A one-dimensional cluster A₄B₂ with contact forces

The real line holds four bosons A of mass 1 and two bosons B of mass 1. H = Σpᵢ²/2mᵢ + Σgᵢⱼδ(xᵢ − xⱼ) over 15 pairs (ħ = 1), where g(AA) = −2, g(AB) = −1 and g(BB) = −1. Is A₄B₂ stable, and where is the bottom E of its spectrum?

Decimal bounds, including those on the margin of stability, are rounded outwards (lower ones down, upper ones up). Percentages come from the printed bounds.

A pair of reduced mass μ has the cusp exp(−κ|x|), with κ = −μg: κ(AA) = 2 × 1/2 = 1, κ(AB) = 1 × 1/2 = 1/2 and κ(BB) = 1 × 1/2 = 1/2. So A₂ is bound at −½ × 1 × 2 = −1, AB is bound at −½ × 1/2 × 1 = −1/4 and B₂ is bound at −½ × 1/2 × 1 = −1/4.

Hall–Post: the internal kinetic energy is the sum of the pairs' relative ones with weights (mᵢ + mⱼ)/6, and each weight divides that pair's energy. That gives E ≥ −6 × 1/(1/3) − 8 × (1/4)/(1/3) − (1/4)/(1/3) = −99/4 = −24.7500.

Barta: E is at least the least Hψ/ψ of any positive ψ. The product ψ of the 15 cusps cancels every δ, and decays in each gap at the rate a = Σκ of the pairs spanning it. With vᵢ = −∂ᵢ ln ψ/mᵢ, the nine orderings up to reflection have
ordering | a | v | Hψ/ψ = −Σ½mv² | probability
AAAABB | 4, 6, 6, 4, 5/2 | −4, −2, 0, 2, 3/2, 5/2 | −65/4 | 0.1995
AAABAB | 4, 6, 6, 11/2, 5/2 | −4, −2, 0, 1/2, 3, 5/2 | −71/4 | 0.1451
AAABBA | 4, 6, 6, 11/2, 4 | −4, −2, 0, 1/2, 3/2, 4 | −77/4 | 0.0907
AABAAB | 4, 6, 13/2, 11/2, 5/2 | −4, −2, −1/2, 1, 3, 5/2 | −73/4 | 0.1339
AABABA | 4, 6, 13/2, 11/2, 4 | −4, −2, −1/2, 1, 3/2, 4 | −79/4 | 0.0837
AABBAA | 4, 6, 13/2, 6, 4 | −4, −2, −1/2, 1/2, 2, 4 | −81/4 | 0.0384
ABAAAB | 4, 11/2, 13/2, 11/2, 5/2 | −4, −3/2, −1, 1, 3, 5/2 | −71/4 | 0.1461
ABAABA | 4, 11/2, 13/2, 11/2, 4 | −4, −3/2, −1, 1, 3/2, 4 | −77/4 | 0.0457
BAAAAB | 5/2, 11/2, 13/2, 11/2, 5/2 | −5/2, −3, −1, 1, 3, 5/2 | −65/4 | 0.1169
The least value, in AABBAA, proves E ≥ −81/4 = −20.2500. The probabilities go as 1/Πa, halved for AABBAA, ABAABA and BAAAAB with no separate mirror image, and averaging with their unrounded values gives E ≤ −17.8102.

The v need not be a gradient. Squaring ∂ᵢ + mᵢvᵢ proves E ≥ −max Σ½mv² whenever the separation speeds of two neighbours, before and after their exchange, add up to at least −2g: 4 for AA, 2 for AB and 2 for BB. The optimum rounds to this, with v reversed and negated in mirror images.
ordering | v | Σ½mv²
AAAABB | −4.13, −2.13, −0.13, 1.87, 1.76, 2.76 | 17.9114
AAABAB | −4.03, −2.03, −0.03, 0.63, 2.74, 2.73 | 17.86005
AAABBA | −3.96, −1.96, 0.04, 0.62, 1.62, 3.63 | 17.85525
AABAAB | −3.94, −1.94, −0.51, 0.83, 2.83, 2.75 | 17.9038
AABABA | −3.86, −1.86, −0.5, 0.92, 1.62, 3.7 | 17.885
AABBAA | −3.8, −1.8, −0.5, 0.5, 1.8, 3.8 | 17.93
ABAAAB | −3.85, −1.66, −1.09, 0.91, 2.91, 2.78 | 17.8954
ABAABA | −3.77, −1.64, −1, 1, 1.64, 3.77 | 17.9025
BAAAAB | −2.81, −3, −1, 1, 3, 2.81 | 17.8961
In AAAABB, for instance, AA has 2 × 2 = 4, AB has −0.11 + 2.11 = 2 with AAABAB and BB has 2 × 1 = 2. Hence E ≥ −17.93.

For an upper bound, let the rate in a gap depend freely on the two groups that it separates: a = 3.9 for A–A₃B₂, 2.7 for B–A₄B, 6 for A₂–A₂B₂, 5.6 for AB–A₃B, 4.4 for B₂–A₄, 6.1 for A₃–AB₂ and 6.5 for A₂B–A₂B.
ordering | probability, rounded to sum to 1 | v | Σ½mv² | contacts Σga
AAAABB | 0.1835 | −3.9, −2.1, −0.1, 1.7, 1.7, 2.7 | 16.35 | −7.8 − 12 − 12.2 − 4.4 − 2.7 = −39.1
AAABAB | 0.1442 | −3.9, −2.1, −0.1, 0.5, 2.9, 2.7 | 17.79 | −7.8 − 12 − 6.1 − 5.6 − 2.7 = −34.2
AAABBA | 0.0998 | −3.9, −2.1, −0.1, 0.5, 1.7, 3.9 | 18.99 | −7.8 − 12 − 6.1 − 5.6 − 3.9 = −35.4
AABAAB | 0.1353 | −3.9, −2.1, −0.5, 0.9, 2.9, 2.7 | 18.19 | −7.8 − 6 − 6.5 − 11.2 − 2.7 = −34.2
AABABA | 0.0937 | −3.9, −2.1, −0.5, 0.9, 1.7, 3.9 | 19.39 | −7.8 − 6 − 6.5 − 5.6 − 3.9 = −29.8
AABBAA | 0.0437 | −3.9, −2.1, −0.5, 0.5, 2.1, 3.9 | 19.87 | −7.8 − 6 − 6.5 − 6 − 7.8 = −34.1
ABAAAB | 0.1449 | −3.9, −1.7, −0.9, 0.9, 2.9, 2.7 | 17.71 | −3.9 − 5.6 − 13 − 11.2 − 2.7 = −36.4
ABAABA | 0.0502 | −3.9, −1.7, −0.9, 0.9, 1.7, 3.9 | 18.91 | −3.9 − 5.6 − 13 − 5.6 − 3.9 = −32
BAAAAB | 0.1047 | −2.7, −2.9, −0.9, 0.9, 2.9, 2.7 | 16.51 | −2.7 − 11.2 − 13 − 11.2 − 2.7 = −40.8
The unrounded entries give E ≤ −17.8508, and sums of 3, 8 and 24 such functions, which lack in–out correlation between identical particles, give −17.8598, −17.8640 and −17.8662 (1.1 s).

Against E ≤ −17.8662, relative gaps are 39% for Hall–Post, 13% for Barta and 0.14% for the unrounded v, whose bound is −17.8911 (30 ms). Uncertified, the optimum's multipliers (and the trial state) give probability 0.172 (0.181) to AAAABB, 0.144 (0.145) to ABAAAB and 0.142 (0.144) to AAABAB, the trial state's three likeliest orderings, while ⟨δ⟩ is 1.89 (1.89) for AA, 1.47 (1.47) for AB and 1.32 (1.33) for BB.

The same bound on the fragments gives thresholds of at least −13.2958 for B + A₄B, −41/4 for B₂ + A₄, at least −8.8274 for A + A₃B₂, at least −6.1485 for AB + A₃B, −5 for A₃ + AB₂, at least −4.5295 for A₂ + A₂B₂ and at least −3.7664 for A₂B + A₂B. So A₄B₂ is stable, by at least 4.5704, or about 26% of |E|.